Is there a gap in a qubit chain with the moves 001 ↔ 100 and 011 ↔ 110?

Each site of an infinite chain has the states |0⟩, |1⟩, and H = Σhᵢ, where hᵢ acts on 3 consecutive sites as P₁ + P₂ + P₃, with orthogonal projectors on
P₁: 3|001⟩ − |100⟩
P₂: |011⟩ − 2|110⟩
P₃: |010⟩
Bound Δ, the infimum of the positive spectrum over all finite defects and domain walls between zero-energy states.

All bounds are rounded outwards (lower ones down, upper ones up). The percentage width comes from the printed bounds, as does the percentage after “at least”, which is rounded down.

The moves conserve the count N(1). Up to period 3, the repeating patterns on which no term acts are 0 and 1.

Upper bounds. H maps a finite defect in such patterns only to other shapes and positions of it, and any positive level among these is at least Δ (z is the Bloch phase per step, tried at ±1). A search of hundreds of defects for low levels gave these examples:
- …000 1 000… only hops, in steps of 2. On it 10H = 20 − 3z − 3z⁻¹. At z = 1 this is 7/5.
- …111 0 111… only hops, in steps of 2. On it 5H = 5 − 2z − 2z⁻¹. At z = 1 this is 1/5.

On 4 sites, h₁+h₂ splits the strings on which it acts into connected classes:
0001 0100: [[9,−3], [−3,11]]/10, characteristic polynomial 10x² − 20x + 9, eigenvalues (10 − √10)/10, (10 + √10)/10
0010 1000: [[19,−3], [−3,1]]/10, characteristic polynomial 10x² − 20x + 1, eigenvalues (10 − 3√10)/10, (10 + 3√10)/10
0011 0110 1001 1100: [[11,−4,−3,0], [−4,10,0,−4], [−3,0,10,−3], [0,−4,−3,9]]/10, characteristic polynomial (x − 1)²(100x² − 200x + 49), eigenvalues (10 − √51)/10, 1 (×2), (10 + √51)/10
0101 (and 1 more with this spectrum): 1
0111 1101 (and 1 more with this spectrum): [[1,−2], [−2,4]]/5, eigenvalues 0, 1

On 5 sites, h₁+h₂+h₃ has these classes:
00001 00100 10000: [[9,−3,0], [−3,20,−3], [0,−3,1]]/10, characteristic polynomial 100x³ − 300x² + 191x − 9, eigenvalues 0.0512, 0.830, 2.12
00010 01000: [[19,−3], [−3,11]]/10, eigenvalues 1, 2
00011 00110 01001 01100 10010 11000: [[11,−4,−3,0,0,0], [−4,19,0,−4,−3,0], [−3,0,20,−3,0,0], [0,−4,−3,11,0,−4], [0,−3,0,0,20,−3], [0,0,0,−4,−3,9]]/10, eigenvalues 0.433, 0.871, 1.30, 1.78, …
00101 10001 10100: [[19,−3,0], [−3,10,−3], [0,−3,11]]/10, eigenvalues 7/10, 13/10, 2
00111 01101 10011 10110 11001 11100: [[11,−4,−3,0,0,0], [−4,10,0,0,−4,0], [−3,0,12,−4,−3,0], [0,0,−4,10,0,−4], [0,−4,−3,0,18,−3], [0,0,0,−4,−3,9]]/10, characteristic polynomial (5x − 3)(x − 1)(5x − 7)(50x³ − 200x² + 220x − 49), eigenvalues 0.297, 3/5, 1, 7/5, …
01010: 2
01011 01110 11010: [[6,−2,0], [−2,5,−2], [0,−2,9]]/5, eigenvalues 3/5, 7/5, 2
01111 11011 11110: [[1,−2,0], [−2,5,−2], [0,−2,4]]/5, eigenvalues 0, 3/5, 7/5
10101: 1
10111 11101: [[1,−2], [−2,4]]/5, eigenvalues 0, 1

A short certificate, checked exactly, is M = 0.13{h₁,h₂} + 0.58{h₂,h₃} + 0.29{h₃,h₄} + 0.43{h₁,h₃} + 0.57{h₂,h₄} + {h₁,h₄} + ΣᵢΣ_P aᵢ(P) Pᵢ ≥ 0, where h = ΣP:
projector | a₁, a₂, a₃, a₄ | 1 − Σa
P₁ | 0.12, 0.35, 0.31, 0.07 | 0.15
P₂ | 0.13, 0.27, 0.23, 0.22 | 0.15
P₃ | 0.2, 0.4, 0, 0.25 | 0.15
The anticommutators have total weight 1 at each distance up to 3, as in H², and farther terms commute and have products ≥ 0. So the translates of M add up to at most H² − 0.15H, and Δ ≥ 0.15.

Lower bounds. Let εₘ be the least nonzero level of m consecutive terms with open ends. Terms more than 2 apart commute, so their products are ≥ 0, and ‖h‖ ≤ 1. Squaring the block and adding its translates, as Knabe did, then gives Δ ≥ (mεₘ − 2²)/(m − 2), which no length below makes positive. More flexibly, a semidefinite program makes Σᵢⱼhᵢhⱼ/(m − |i − j|) − γΣhᵢ/m + Y⊗1 − 1⊗Y ≥ 0 on the block, where Y acts on the excited states of m − 1 terms, within each class of strings that they connect. Over all translates Y cancels and only distant products are missing, so H² ≥ γH and Δ ≥ γ.
m | largest matrix | εₘ ≥ | in the class of | unknowns in Y | γ | seconds
3 | 6 | 0.0511 | 00001 | 20 | 0.1944 | 0.03
4 | 9 | 0.0525 | 000010 | 69 | 0.199999 | 0.05
5 | 18 | 0.0525 | 0000001 | – | not run | 0.01
6 | 36 | 0.0526 | 00000010 | – | not run | 0.02
7 | 60 | 0.0526 | 000000001 | – | not run | 0.03
8 | 100 | 0.0526 | 0000000010 | – | not run | 0.05
9 | 200 | 0.0526 | 00000000001 | – | not run | 0.2

What mattered at m = 4. Each version of that inequality is limited by a worst block state (uncertified), whose products at distance 0, 1, … add up to about the best γ, in units of its energy. With Y = 0 it has 52, 45, 2, 1% of its energy on successive terms, whereas Y forces equal shares.
version | % of its energy in the leading parts of h | products by distance | γ
Y = 0 | P₁: 54, P₃: 46 | 1.000, −1.180, −0.118, ≈0 | none
no products beyond distance 2 | P₂: 100 | 1.000, ≈0, −0.800 | 0.199999
full | P₂: 100 | 1.000, ≈0, −0.800, ≈0 | 0.199999

So 0.199999 ≤ Δ ≤ 1/5, a width of under 0.001% of the upper bound. The level ε₉ ≤ 0.0527, with 52, 46, 1, 1, ≈0, ≈0, ≈0, ≈0, ≈0% of its energy on successive terms, lies at least 73% below Δ: the ends put it inside the bulk gap.